Lower bounds from smaller clusters, for charges (+2, −1, −1, −1) of masses (10, 10, 1, 1) in a plane

Four point charges move in a continuous plane, with H = Σ pᵢ²/2mᵢ + Σᵢ<ⱼ qᵢqⱼ/rᵢⱼ and ħ = 1. Particles 1 to 4 have charges +2, −1, −1, −1 and masses 10, 10, 1, 1. E is the bottom of the spectrum, at zero total momentum, with identical particles symmetric in space. Labels such as 12 name groups of particles. Bound E by splitting H.

Bounds are rounded outwards (lower ones down, upper ones up). Gaps, and percentages of them, come from the printed numbers.

If H is split into pieces, E is at least the sum of their ground energies. An attraction −g/r with kinetic energy νk²/2, where the momentum k is conjugate to the separation, has the ground energy −2g²/ν. An isolated pair has ν = 1/mᵢ + 1/mⱼ:
attracting pairs | g | ν | energy alone
12 | 2 | 0.2 | −40
13, 14 | 2 | 1.1 | −80/11

Drop the repulsions (23, 24, 34) and divide each particle's kinetic energy equally among its attractions. Rounded down, the pairs get ν₁₂ = 2/15; ν₁₃ = ν₁₄ = 31/30, so E ≥ −2[4/(2/15) + 2 × 4/(31/30)] ≥ −75.49. Better, particle 1 gives all to 12. Then ν₁₂ = 0.2; ν₁₃ = ν₁₄ = 1, and E ≥ −2[4/0.2 + 2 × 4/1] = −56.00.

At zero total momentum p₁ can be eliminated, and any combination Σcₙpₙ with cⱼ − cᵢ = 1 (and c₁ = 0) is conjugate to the separation of i and j. A semidefinite program picks
k₁₂ = p₂ + 0.42p₃ + 0.42p₄, ν₁₂ = 0.1993
k₁₃ = 0.015p₂ + p₃ + 0.03p₄, ν₁₃ = 1.062
k₁₄ = 0.015p₂ + 0.03p₃ + p₄, ν₁₄ = 1.062
To three decimals, Σνk² is 0.2p₂² + 1.098p₃² + 1.098p₄² + 0.2p₂·p₃ + 0.2p₂·p₄ + 0.198p₃·p₄, and twice the kinetic energy is 0.2p₂² + 1.1p₃² + 1.1p₄² + 0.2p₂·p₃ + 0.2p₂·p₄ + 0.2p₃·p₄. Unrounded, the latter minus the former is positive semidefinite. So E ≥ −2[4/0.1993 + 2 × 4/1.062] ≥ −55.21.

A triple can also keep part of a repulsion. Each takes a positive part of the kinetic form, which fixes its three ν (rounded here, with their shares of the isolated values; the rest of each is spent in triples that lack that pair). Its energy is at least inf (hφ)/φ for its Hamiltonian h and any φ > 0 (Barta). Here log φ is a polynomial of 255 terms in compactified distances, and Bernstein expansions verify the infimum. With optimized shares:
123 (and likewise 124): potential −1/r₁₂ − 1.16/r₁₃ + 1/r₂₃, with ν₁₂ = 0.10000 (50%), ν₁₃ = 0.35900 (33%), ν₂₃ = 0.32838 (30%). Its pair 12 alone would have −20.00, and the triple is above −20.344.
134: potential −0.84/r₁₃ − 0.84/r₁₄ + 1/r₃₄, with ν₁₃ = 0.7301 (66%), ν₁₄ = 0.7301 (66%), ν₃₄ = 1.3197 (66%). Its pair 13 alone would have −1.933, and the triple is above −1.989.
So E ≥ −2 × 20.344 − 1.989 ≥ −42.68.

From above, 200 correlated Gaussians give E ≤ −42.25, in ball arithmetic. Relative to that energy:
pieces | E ≥ | gap | seconds
pairs, equal shares | −75.49 | 79% | –
pairs, tuned shares | −56.00 | 33% | –
pairs, mixed momenta | −55.21 | 31% | 0.02
triples | −42.68 | 1.0% | 65
Thus −42.68 ≤ E ≤ −42.25, from the row for triples. Triples close 97% of the gap that pairs leave.

The rest is uncertified. The triples' own trial energies add up to −42.40, so up to about 65% of their gap comes from bounding them, and the rest from the splitting. With the repulsions dropped, the best triples would give about −55.0. In the Gaussian state the repulsion is 5.48 (23, 24) and 1.18 (34), or 51% of the pairs' gap of 12.96. Each triple's mean in that state exceeds its bound. The last column is the loss, relative to |E|, of the best splitting without that triple and its copies.
triple | mean | excess, over all copies | loss without it
123 (×2) | −20.172 | 0.344 | 21%
134 | −1.910 | 0.079 | 3.8%

The relaxations' optimal ⟨1/r⟩, beside the Gaussian state's:
pairs | coupling | pairs' optimum | triples' optimum | Gaussians
12 | −2 | 40.1 | 40 | 39.9
13, 14 | −2 | 7.53 | 2.9 | 2.85
23, 24 | +1 | dropped | 2.7 | 2.74
34 | +1 | dropped | 1.0 | 1.18